Two-electron density-matrix bounds for quartet CrCH, (9e, 9o)

The model geometry, chosen for the quartet, is linear, with these bond lengths in Å: Cr–C 1.66; C–H 1.11. H is the Coulomb Hamiltonian of 9 electrons in the 9 natural orbitals of a ⁴A₂ CASSCF/cc-pVDZ solution, with 11 inner orbitals (7 a₁, 2 b₁, 2 b₂) kept full. This finite model is defined by its integrals in double precision, and its lower bounds say nothing about the continuum.

Orbitals (C2v labels; main atomic weights):
1 (a₁): σ(Cr–C); C 2p 41%, C 2s 29%, Cr 3d 21%
2 (b₁), 3 (b₂): π(Cr–C); Cr 3d 50%, C 2p 49%
4 (a₁), 5 (a₂): Cr 3dδ
6 (a₁): σ on Cr; Cr 4s 70%, Cr 3d 27%
7 (b₁), 8 (b₂): π*(Cr–C); Cr 3d 49%, C 2p 49%
9 (a₁): σ*(Cr–C); Cr 3d 47%, Cr 4s 20%

The determinant Φ with occupations |222111000⟩ and unpaired spins up lies at −1081.4791 hartree. E is H's lowest quartet eigenvalue, in millihartree (mEh) from there, and −E will be called the correlation energy. How closely does each positivity condition bound E, and what does it forbid?

Energy bounds are rounded outwards (lower ones down, upper ones up). The gaps and percentages that follow come from the printed numbers, and are rounded down where marked ≥.

⟨H⟩ is linear in the one- and two-electron density matrices (the moments), so its minimum under conditions that every state obeys is a lower bound, here certified in interval arithmetic. The minimizing moments are called the optimum. With annihilators a, occupations n = a†a and their total N, ⟨B†B⟩ ≥ 0 for any linear combination B of monomials aa (D), a†a† (Q) or a†a (G). For aaa (T1) or a†aa (T2), the three-electron terms cancel in ⟨B†B + BB†⟩ ≥ 0. T2′ is ⟨B†B + CC†⟩ ≥ 0, where C is of type a†aa and B adds single annihilators to it. The moments are averaged over the quartet (Ψ's below, too), and obey the sum rules ⟨S²⟩ = 15/4 and ⟨X(N − 9)⟩ = 0 for X = 1 or a†a. So the 9 electrons form 21/2 singlet and 51/2 triplet pairs, as do the 9 holes. The 498 distinct moments fill blocks of these sizes.
operators | A₁ | A₂ | B₁ | B₂
D, Q, spin 0 | 17 | 8 | 10 | 10
D, Q, spin 1 | 8 | 8 | 10 | 10
G, spin 0 | 25 | 16 | 20 | 20
G, spin 1 | 25 | 16 | 20 | 20
T1, spin 1/2 | 64 | 56 | 60 | 60
T1, spin 3/2 | 16 | 24 | 22 | 22
T2, spin 1/2 | 196 | 169 | 182 | 182
T2, spin 3/2 | 80 | 80 | 82 | 82

H couples Φ by V = 32 mEh to a function with occupations |212111100⟩ that lies Δ = 62 above it, so those two alone reach about Δ/2 − √(V² + Δ²/4) = −14. Full CI (1,472 ⁴A₂ functions) gives a state Ψ with the leading weights |222111000⟩ 0.676, |212111100⟩ 0.057, |221111010⟩ 0.057, |202111200⟩ 0.041, |220111020⟩ 0.041, |211111110⟩ 0.038 and occupations 1.930, 1.752, 1.752, 0.999, 0.999, 0.994, 0.248, 0.248, 0.078. Ψ proves E ≤ −249.98 and is numerically exact, so a lower bound's gap to that is its own slack. Among cheaper upper bounds, CISD (154 functions) gives −204, CISDT (610 functions) gives −221 and CISDTQ (1,165 functions) gives −246.3, with excitations counted by orbital occupations.

In the ladder, Pauli caps each spin orbital at one electron. An eigenvalue is the least value of a condition's mean square over B with coefficients of norm 1, and the last column has those below −10⁻⁵ of the next two conditions, at each optimum.
conditions | E ≥ | gap | gap over −E | seconds | eigenvalues
D | −4779 | 4529.02 | 1812% | 0.1 | Q −2.7, G −9.1
D+Pauli | −4726 | 4476.02 | 1791% | 0.1 | Q −1.0, G −4.0
DQ | −2637 | 2387.02 | 955% | 0.1 | G −3.1, T1 −0.50
DG | −301.8 | 51.82 | 21% | 0.2 | Q −0.091, T1 −0.080
DQG | −296.6 | 46.62 | 19% | 0.3 | T1 −0.054, T2 −0.064
DQG+T1 | −276.6 | 26.62 | 11% | 0.7 | T2 −0.021, T2′ −0.036
DQG+T2 | −265.71 | 15.73 | 6.3% | 4.7 | T1 −0.0013, T2′ −0.011
DQG+T1+T2 | −265.68 | 15.70 | 6.3% | 5.5 | T2′ −0.011
DQG+T1+T2′ | −259.28 | 9.30 | 3.7% | 6.1 | –

D alone lets orbital 1 [σ(Cr–C)] hold 3.04 electrons, and Pauli closes 1.2% of the D gap.

The D+Pauli optimum violates Q, for example on orbital 1 [σ(Cr–C)]. For B = a†₁↑a†₁↓, B†B = (1−n₁↑)(1−n₁↓) = 1 − n₁↑ − n₁↓ + n₁↑n₁↓ has the mean 0.008 in Ψ, but −0.919 in that optimum. In all, Q closes 47% of the D+Pauli gap. Imposing this inequality alone gives E ≥ −4663, or 3.0% of the gain from Q.

The DQ optimum violates G, for example on orbitals 6 [σ on Cr] and 9 [σ*(Cr–C)]. For B = a†₆↑a₉↑, B†B = (1−n₆↑)n₉↑ = n₉↑ − n₆↑n₉↑ has the mean 0.021 in Ψ, but −1.295 in that optimum. In all, G closes 98% of the DQ gap. Imposing this inequality alone gives E ≥ −2617, or 0.9% of the gain from G. All of G on these 2 orbitals gives E ≥ −2613, or 1.0% of that gain.

The DG optimum violates Q, for example on orbitals 1 [σ(Cr–C)], 3 [π(Cr–C)] and 8 [π*(Cr–C)]. Take B₁ = a†₈↑a†₈↓, B₂ = a†₃↑a†₃↓ and B₃ = a†₁↑a†₁↓.
rounded mean of | Ψ | DG
B₁†B₁ = (1−n₈↑)(1−n₈↓) = 1 − n₈↑ − n₈↓ + n₈↑n₈↓ | 0.812 | 0.834
B₂†B₂ = (1−n₃↑)(1−n₃↓) = 1 − n₃↑ − n₃↓ + n₃↑n₃↓ | 0.061 | 0.075
B₃†B₃ = (1−n₁↑)(1−n₁↓) = 1 − n₁↑ − n₁↓ + n₁↑n₁↓ | 0.008 | 0.018
B₁†B₂ = a₈↓a₈↑a†₃↑a†₃↓ = a†₃↑a†₃↓a₈↓a₈↑ | −0.213 | −0.263
B₁†B₃ = a₈↓a₈↑a†₁↑a†₁↓ = a†₁↑a†₁↓a₈↓a₈↑ | −0.014 | −0.073
B₂†B₃ = a₃↓a₃↑a†₁↑a†₁↓ = a†₁↑a†₁↓a₃↓a₃↑ | 0.005 | −0.011
For B = B₁ + 2B₂ + 2B₃, the last column gives ⟨B†B⟩ = 0.834 + 4×0.075 + 4×0.018 − 4×0.263 − 4×0.073 − 8×0.011 = −0.226, against 0.220 in Ψ. In all, Q closes 10% of the DG gap. Imposing this 3×3 block alone gives E ≥ −301.3, or 9.6% of the gain from Q. All of Q on these 3 orbitals gives E ≥ −301.1, or 13% of that gain.

The DQG optimum violates T1, for example on orbitals 1 [σ(Cr–C)], 6 [σ on Cr] and 9 [σ*(Cr–C)]. For B = a₉↑a₆↑a₁↑ (braces are anticommutators), {B†, B} = n₁↑n₆↑n₉↑ + (1−n₁↑)(1−n₆↑)(1−n₉↑) = 1 − n₁↑ − n₆↑ − n₉↑ + n₁↑n₆↑ + n₁↑n₉↑ + n₆↑n₉↑ has the mean 0.008 in Ψ, but −0.017 in that optimum. In all, T1 closes 43% of the DQG gap. Imposing this inequality alone gives E ≥ −296.0, or 3.0% of the gain from T1. All of T1 on these 3 orbitals gives E ≥ −295.4, or 6.0% of that gain.

The DQG optimum violates T2, for example on orbitals 2 [π(Cr–C)], 6 [σ on Cr] and 7 [π*(Cr–C)]. Take B₁ = a†₆↓a₇↓a₂↑ and B₂ = a†₆↑a₇↑a₂↑.
rounded mean of | Ψ | DQG
{B₁†, B₁} = n₂↑(1−n₆↓)n₇↓ + (1−n₂↑)n₆↓(1−n₇↓) = n₆↓ − n₂↑n₆↓ + n₂↑n₇↓ − n₆↓n₇↓ | 0.033 | 0.031
{B₂†, B₂} = n₂↑(1−n₆↑)n₇↑ + (1−n₂↑)n₆↑(1−n₇↑) | 0.033 | 0.000
{B₁†, B₂} = −[n₂↑ + (1−n₂↑)]a†₆↑a†₇↓a₇↑a₆↓ = −a†₆↑a†₇↓a₇↑a₆↓ | 0.000 | −0.022
In the last column B₂ has a mean square of about zero, which by Cauchy–Schwarz leaves no room for such a cross term. For B = B₁ + 2B₂, ⟨B†B + BB†⟩ = 0.031 + 4×0.000 − 4×0.022 = −0.057, against 0.165 in Ψ. In all, T2 closes 66% of the DQG gap. Imposing this 2×2 block alone gains next to nothing. All of T2 on these 3 orbitals gives E ≥ −296.2, or 1.3% of the gain from T2.

T2 closes 41% of the DQG+T1 gap. Its eigenvalue −0.021 at that optimum belongs to B = 0.33 n₈↑a₃↑ + 0.29 n₈↓a₃↑ − 0.28 a†₇↑a₈↑a₂↑ + 0.28 n₄↑a₃↑ + 0.28 n₅↑a₃↑ + …

T2′ closes 41% of the DQG+T1+T2 gap. Its eigenvalue −0.011 at that optimum belongs to B = 0.59 a₇↑ + 0.46 a₂↑ − 0.19 n₇↑a₂↑ − 0.13 n₂↑a₇↑ + 0.13 a†₇↓a₂↓a₂↑ + …

The optima's moments, here and above, are uncertified. In this selection, n with no arrow counts both spins, and S is an orbital's spin.
rounded mean of | Ψ | DQG+T1+T2′ | DQG+T1 | DQG | DQ
n₁ | 1.930 | 1.920 | 1.918 | 1.914 | 1.000
n₂, n₃ | 1.752 | 1.738 | 1.722 | 1.725 | 1.000
n₄, n₅ | 0.999 | 0.997 | 0.980 | 0.996 | 1.000
n₆ | 0.994 | 0.996 | 1.026 | 1.015 | 1.000
n₇, n₈ | 0.248 | 0.262 | 0.274 | 0.264 | 1.000
n₉ | 0.078 | 0.090 | 0.104 | 0.101 | 1.000
a†₇↑a†₇↓a₂↓a₂↑ | −0.213 | −0.214 | −0.231 | −0.254 | −0.192
a†₉↑a†₉↓a₁↓a₁↑ | −0.076 | −0.082 | −0.099 | −0.108 | 0.000
a†₈↑a†₈↓a₂↓a₂↑ | −0.018 | −0.015 | −0.013 | −0.041 | 0.192
S₄·S₅ | 0.249 | 0.249 | 0.239 | 0.248 | 0.000
S₄·S₆ | 0.244 | 0.244 | 0.236 | 0.246 | 0.001

So −259.28 ≤ E ≤ −249.98. CISD provably holds at least 204/296.6 ≥ 68.7% of the correlation energy by DQG, and 204/259.28 ≥ 78.6% by DQG+T1+T2′.